Boundary terms in a cluster bound for the Kondo lattice model on a chain with four-rings, pentagons and three sites per cell at n = 5/6

Spin-½ electrons move on an infinite one-dimensional lattice with sites A, B and C in each cell. Each site i also has a localized spin ½, labelled i′. Each cell's bonds, with the far end's cell offset in brackets, are of three types:
  α: A–B, B–C
  β: A–C(1)
  γ: B–A(1), C–B(1)
Coordination numbers are 3 for A and C, and 4 for B.

  H = −Σ_bonds t T_ij + Σ_sites J_K S_i·S_i′,

with T_ij = Σ_σ (c†_iσ c_jσ + h.c.), n_i = n_i↑ + n_i↓ and S_i the spin at i. Here t = 1 and J_K = 6. There are n = 5/6 electrons per site, or 5/2 per cell, and e is the ground-state energy per site.

Take the clusters I = A0 B0 C1 and II = A0 C1 B2, with sites numbered 1 to 3 in that order. Sites are named by position, so B1 is site B of cell 1. Which equalities between the means of equivalent operators raise their lower bound on e most, starting from equal weights?

Bounds are rounded outwards (lower ones down, upper ones up). Gaps and percentages come from the printed numbers.

Averaging a ground state over the lattice's symmetries keeps its energy and gives equivalent terms equal means. The equivalent sites are A ~ C. So if a cluster operator h has the same total coefficient, for each type of term, as one cell of H − μ Σ n_i, then 3e − 2.5μ = ⟨h⟩, which is at least the lowest level λ of h over all sectors of particle number and Sᶻ. Each bound has its own best μ, and a cluster's means refer to a mixture of the lowest states of h with the right density. Cluster I has the bonds α 12, β 13. Cluster II has the bonds β 12, γ 23. Equal weights on all their symmetric copies give
  h on I = −2 T_12 − 0.5 T_13 + 3(S_1·S_1′ + S_2·S_2′ + S_3·S_3′) − μ[0.5(n_1 + n_2 + n_3)],
  h on II = −0.5 T_12 − 2 T_23 + 3(S_1·S_1′ + S_2·S_2′ + S_3·S_3′) − μ[0.5(n_1 + n_2 + n_3)],
and, adding the two λ, e ≥ −4.6596 at μ ≈ −3.42. The largest sector has 56 states. Some of the means that should agree are (uncertified)
  S_1·S_1′ in I −0.427, S_3·S_3′ in I −0.719, S_1·S_1′ in II −0.719, S_2·S_2′ in II −0.427;
  n_1 in I 0.757, n_3 in I 0.966, n_1 in II 0.966, n_2 in II 0.757.

Upper bounds come from trial states. Uncorrelated sites, filled at random so as to minimize just the on-site terms, have energy −3.75. A Fermi sea among frozen local spins in a quadrupled cell (hardly any net spin, densities that differ by up to 0.33 on equivalent sites) gives e ≤ −2.0573. Matrix-product states of bond dimension 16, 40 and 100 give e ≤ −4.0854, −4.1216 and −4.1322, the last with Sᶻ = 1/4 per cell. A gap is the distance from a lower bound to −4.1322, relative to the energy −3.75 + 4.1322 = 0.3822 gained over the uncorrelated sites.

If operators F and G are equivalent in the lattice, a multiple of F − G may be added to h, and the best one forces ⟨F⟩ = ⟨G⟩. We write d_i = n_i↑ n_i↓ and S_ij = ½ c†_i σ c_j + h.c. (σ being the Pauli matrices). For the five types of operator whose means disagree most, among simple ones on up to three orbitals, imposing just the most violated relation gives
  S_1·S_1′ in I − S_1·S_1′ in II, with mean 0.292: e ≥ −4.6454;
  n_1 in II − n_1 in I, with mean 0.209: e ≥ −4.6596;
  n_3 S_1·S_1′ in I − n_2 S_1·S_1′ in II, with mean 0.124: e ≥ −4.6596;
  S_2′·S_12 in II − S_3′·S_13 in I, with mean 0.069: e ≥ −4.6596;
  d_2 in II − d_3 in I, with mean 0.054: e ≥ −4.6591.
Each step below makes such trials and keeps the best, reoptimizing all coefficients. An arrow is a translation, and ~ another symmetry.
step | F | G | their sites | ⟨F⟩, ⟨G⟩ before | both after | lower bound | its rise as a share of the starting gap
1 | S_1·S_1′ in I | S_1·S_1′ in II | A0 → A0 | −0.427, −0.719 | −0.570 | −4.6454 | 2.7%
2 | n_1 S_2·S_2′ in II | n_1 S_3·S_3′ in I | A0 C1 → A0 C1 | −0.208, −0.743 | −0.383 | −4.5738 | 14%
3 | n_3 S_1·S_1′ in I | n_2 S_1·S_1′ in II | C1 A0 → C1 A0 | −0.326, −0.491 | −0.427 | −4.5001 | 14%
4 | n_1 n_2 in II | n_1 n_3 in I | A0 C1 → A0 C1 | 0.671, 0.611 | 0.626 | −4.4947 | 1.0%
5 | n_2 in II | n_1 in II | C1 ~ A0 | 0.870, 0.764 | 0.815 | −4.4926 | 0.4%
6 | n_1 in I | n_3 in I | A0 ~ C1 | 0.850, 0.779 | 0.819 | −4.4887 | 0.7%
7 | S_2·S_2′ in II | S_3·S_3′ in I | C1 → C1 | −0.542, −0.574 | −0.561 | −4.4798 | 1.7%
8 | S_3′·S_13 in I | S_2′·S_12 in II | C1 A0 → C1 A0 | −0.065, −0.214 | −0.101 | −4.4675 | 2.3%
9 | S_1′·S_12 in II | S_1′·S_13 in I | A0 C1 → A0 C1 | −0.097, −0.198 | −0.130 | −4.4624 | 1.0%

At step 3 the largest mismatch, 0.272 between n_2 in II and n_3 in I, would have gained 0.0387, against 0.0737 for the one kept. Steps 2, 3, 4, 8 and 9 bring in operators that h did not contain. Rounded to three decimals, which removes step 4, the final certificate, at μ = −3.224, adds to h
  2.876(S_1·S_1′ in I − S_1·S_1′ in II) + 0.056(n_1 S_2·S_2′ in II − n_1 S_3·S_3′ in I) + 0.056(n_3 S_1·S_1′ in I − n_2 S_1·S_1′ in II) + 1.622(n_2 in II − n_1 in II) + 1.622(n_1 in I − n_3 in I) + 2.876(S_2·S_2′ in II − S_3·S_3′ in I) + 0.26(S_3′·S_13 in I − S_2′·S_12 in II) + 0.26(S_1′·S_12 in II − S_1′·S_13 in I).
With 0, 1, 2, … electrons the lowest levels are about 0.00, −2.46, −2.663, −2.664, −2.664, 1.27, 9.67 on I; 0.00, −2.46, −2.663, −2.664, −2.664, 1.27, 9.67 on II. The proved minima give e ≥ [−2.6637 − 2.6637 − 3.224 × 2.5]/3 ≥ −4.4625. A separate certificate, not shown, has less rounded coefficients, and its own minima over all particle numbers give −4.4624.

Optimizing the weights of H's terms imposes 9 relations and gives −4.4973. Whole families (on any orbitals, primed or not), with P_ij = c†_i↑ c†_i↓ c_j↓ c_j↑ + h.c., X_ij = Σ_σ (c†_iσ c_jσ + h.c.) n_i,−σ and Y_ij = Σ_σ (c†_iσ c_jσ + h.c.)(n_i,−σ − n_j,−σ)², add to that:
family | more relations | lower bound | share of that gap closed
+ S_k·S_ij | 3 | −4.4625 | 10%
+ d_k S_i·S_j | 9 | −4.4750 | 6.1%
+ X_ij | 3 | −4.4765 | 5.7%
+ n_k S_i·S_j | 9 | −4.4789 | 5.0%
+ n_i d_j | 3 | −4.4905 | 1.9%
+ S_i·S_j | 5 | −4.4928 | 1.2%
+ the families on up to two orbitals together | 19 | −4.4654 | 8.7%
+ the families on up to three orbitals together | 40 | −4.4615 | 10%
The single families' largest mismatches at the optimized weights are S_1′·S_12 in II −0.005 against S_2′·S_12 in II −0.280; d_2 S_1′·S_2′ in II −0.0005 against d_3 S_1′·S_3′ in I −0.019; X_12 in II 0.157 against X_13 in I 0.030; n_1 S_2·S_2′ in II −0.418 against n_1 S_3·S_3′ in I −0.450; n_3 d_1 in I 0.017 against n_1 d_3 in I 0.005; S_1·S_3′ in I −0.002 against S_1′·S_3 in I −0.034.
The families d_i, n_i n_j, P_ij, Y_ij and d_i d_j, with eight relations in all, gain next to nothing alone and have no row. The last row took 1 s from a warm start, and the nine chosen relations reach 99.5% of its gain over their starting point.

The gap 0.3293 of the best bound splits among the terms of H by the difference of their uncertified means:
term | coefficient per site | mean in the bound | in the best trial state | part of the gap
S_i·S_i′ on A and C | 4 | −0.5680 | −0.6284 | −0.242
S_i·S_i′ on B | 2 | −0.5331 | −0.5444 | −0.023
T_ij on α bonds | −2/3 | 0.7609 | 0.3295 | 0.288
T_ij on β bonds | −1/3 | 0.3265 | 0.2488 | 0.026
T_ij on γ bonds | −2/3 | 0.7609 | 0.3411 | 0.280

Result: −4.4615 ≤ e ≤ −4.1322, a gap of 86%. The lower bound comes from adding the families on up to three orbitals together, by a separate certificate that is not shown.